Bose–Hubbard model on the chain at fixed chemical potential: moment bootstrap

Each site of the infinite chain holds any number of bosons, n = b†b. A site has 2 neighbours.
H = −Σ_⟨ij⟩ (b_i†b_j + h.c.) + Σ n_i(n_i − 1) − 2 Σ n_i.
Bound e, the lowest energy per site over all particle numbers.

Bounds and proved ranges are rounded outwards (lower ends down, upper ends up). Gaps come from the rounded bounds.

For a first lower bound, dropping (b_i − b_j)†(b_i − b_j) ≥ 0 from every bond leaves n(n − 1) − 4n on each site. For n = 0, 1, 2, … this convex function starts 0, −4, −6, −6, −4, so e ≥ −6.

Trial states give the upper bounds −4.8414 from a mean-field product with ⟨n⟩ = 2.29 and |⟨b⟩| = 1.44; −4.9428 from a product of clusters of 4 sites; −4.9838, −5.0084, −5.0114 and −5.0115 from matrix-product states of bond dimension 2, 4, 8 and 12.

The bootstrap works with the moments of a large periodic lattice's ground state, which stays a ground state when averaged over the space group, complex conjugation and the global phase. Let 1 be a neighbour of site 0, and average over the choices. Then
e = −2⟨n⟩ + ⟨b†²b²⟩ − 2⟨b₀†b₁⟩.
Minimizing this under constraints that the ground state obeys gives a lower bound. For any operators O, the matrix ⟨O†O′⟩ is positive (positivity), and ⟨[H, O]⟩ = 0 (stationarity). As no O can lower the energy, the matrix G(O, O′) = ½⟨O†[H, O′] + O′†[H, O]⟩ is positive too (stability). For example,
G(b, b) = 2⟨n⟩ − 2⟨b†²b²⟩ + 2⟨b₀†b₁⟩
G(b†, b†) = −2 + 2⟨n⟩ + 2⟨b†²b²⟩ − 2⟨b₀†b₁⟩
G(n, n) = 2⟨b₀†b₁⟩
G(b², b²) = 2⟨b†²b²⟩ − 4⟨b†³b³⟩ + 4⟨b₀†²b₀b₁⟩
G(b†b², b†b²) = −4⟨b†³b³⟩ − 2⟨b†⁴b⁴⟩ + 4⟨b₀†²b₀b₁⟩ + 2⟨b₀†³b₀²b₁⟩
G(b†², b†²) = −4 + 16⟨n⟩ + 22⟨b†²b²⟩ + 4⟨b†³b³⟩ − 8⟨b₀†b₁⟩ − 4⟨b₀†²b₀b₁⟩
G(b, b†b²) = −2⟨b†³b³⟩ + 2⟨b₀†²b₀b₁⟩

The first rung is positivity for the operators 1, b₀², b₀³, and b, b† and n on site 0 and its 2 neighbours. Later rungs add stationarity and stability, which grow with the moments in use, and these groups of operators with their adjoints (not counting any that the first rung has):
hops (16 operators): b_i†b_j, n_j on bonds with an end within two steps
far (24 operators): b within seven steps
two-step (6 operators): b_i†b_k for two-step paths that contain site 0
cubics (70 operators): b_i, n_i b_i, n_i b_j, b_i†b_j² on the hops' bonds
pairs (25 operators): b_i², b_i b_j there
quartics (37 operators): b_i†²b_i², b_i†²b_i b_j, n_i n_j there
integers: ⟨O†(n₀ − m)(n₀ − m − 1)O′⟩ is positive, for m = 0…3 and O of degree 2 or less
Each dual certificate is checked in interval arithmetic. Its residual is controlled by a priori bounds ⟨b†ᵏbᵏ⟩ ≤ 3.0, 6.0, 11, 16, … for k = 1, 2, …, which follow from G(bᵏ, bᵏ) ≥ 0.

Each row keeps the earlier constraints. Where there was a choice, the first column shows the gap that each candidate would leave, and the best was taken. Gaps to −5.0115 are relative to the size of the best trial state's hopping energy, which is 4.27.
gap if added | added | moments | largest matrix | e ≥ | gap | seconds (other candidates excluded)
– | first rung | 7 | 4 | −6.2501 | 29% | 0.03
– | stationarity and stability | 10 | 4 | −6.2501 | 29% | 0.02
hops 3.7%, far 29%, two-step 18%, cubics 9.2%, pairs 29%, quartics 22%, integers 23% | hops | 65 | 20 | −5.1697 | 3.7% | 0.05
far 3.6%, two-step 3.0%, cubics 1.9%, pairs 2.5%, quartics 1.5%, integers 3.7% | quartics | 200 | 57 | −5.0746 | 1.5% | 0.2
far 1.4%, two-step 1.3%, cubics 1.0%, pairs 1.5%, integers 1.4% | cubics | 656 | 57 | −5.0555 | 1.0% | 1
far 0.94%, two-step 0.96%, pairs 1.0%, integers 1.0% | far | 761 | 57 | −5.0517 | 0.94% | 2
two-step 0.83%, pairs 0.94%, integers 0.94% | two-step | 813 | 63 | −5.0471 | 0.83% | 2
pairs 0.83%, integers 0.83% | pairs | 850 | 63 | −5.0471 | 0.83% | 2
– | integers | 956 | 63 | −5.0470 | 0.83% | 3
The last rung has 93 stationarity equations. Its gap is 1.9% without stability, 1.3% without cubics, 1.3% without hops, 1.1% without quartics, 0.96% without far, 0.93% without two-step, 0.86% without stationarity and still 0.83% without integers or without pairs.

Some optimal moments of the first and last rungs follow. They are uncertified, and quantities at an optimum use their unrounded values. Extremizing a moment on the last rung, with the energy held below the best trial state's, proves a range for it. A dash marks a first-rung moment that isn't in e.
moment | first rung | last rung | proved range
⟨n⟩ | 2.50 | 2.32 | 2.23 to 2.42
⟨b†²b²⟩ | 3.75 | 3.89 | 3.54 to 4.26
⟨b₀†b₁⟩ | 2.50 | 2.15 | 2.04 to 2.23
⟨n₀n₁⟩ | – | 5.12 | 4.70 to 5.53
⟨b†³b³⟩ | – | 4.38 | 3.72 to 5.08
At the last optimum, G(b, b†b²)² ≤ G(b, b) G(b†b², b†b²) reads 0.429² ≤ 1.16 × 4.02. The density is strictly between 2 and 3, which excludes a Mott insulator of integer filling. In all, −5.0470 ≤ e ≤ −5.0115. Fitted to the last rung's moments, the operator A ≈ b₀ + 0.33n₀b₀ − 0.78 Σ_j b_j + 0.072n₀ Σ_j b_j − 0.1 Σ_j n_j b_j has ⟨A†A⟩ = 0.0065 before rounding, against 2.3 for its first term alone, so its square is a nearly tight constraint.

With stationarity, stability, hops, quartics and cubics added, at other chemical potentials:
coefficient of Σ n | e ≥ | trial state's e | ⟨n⟩
−1 | −2.991 | −2.950 | 1.68 to 1.92
−3/2 | −3.959 | −3.916 | 1.94 to 2.18
−5/2 | −6.282 | −6.234 | 2.46 to 2.69
−3 | −7.636 | −7.583 | 2.72 to 2.94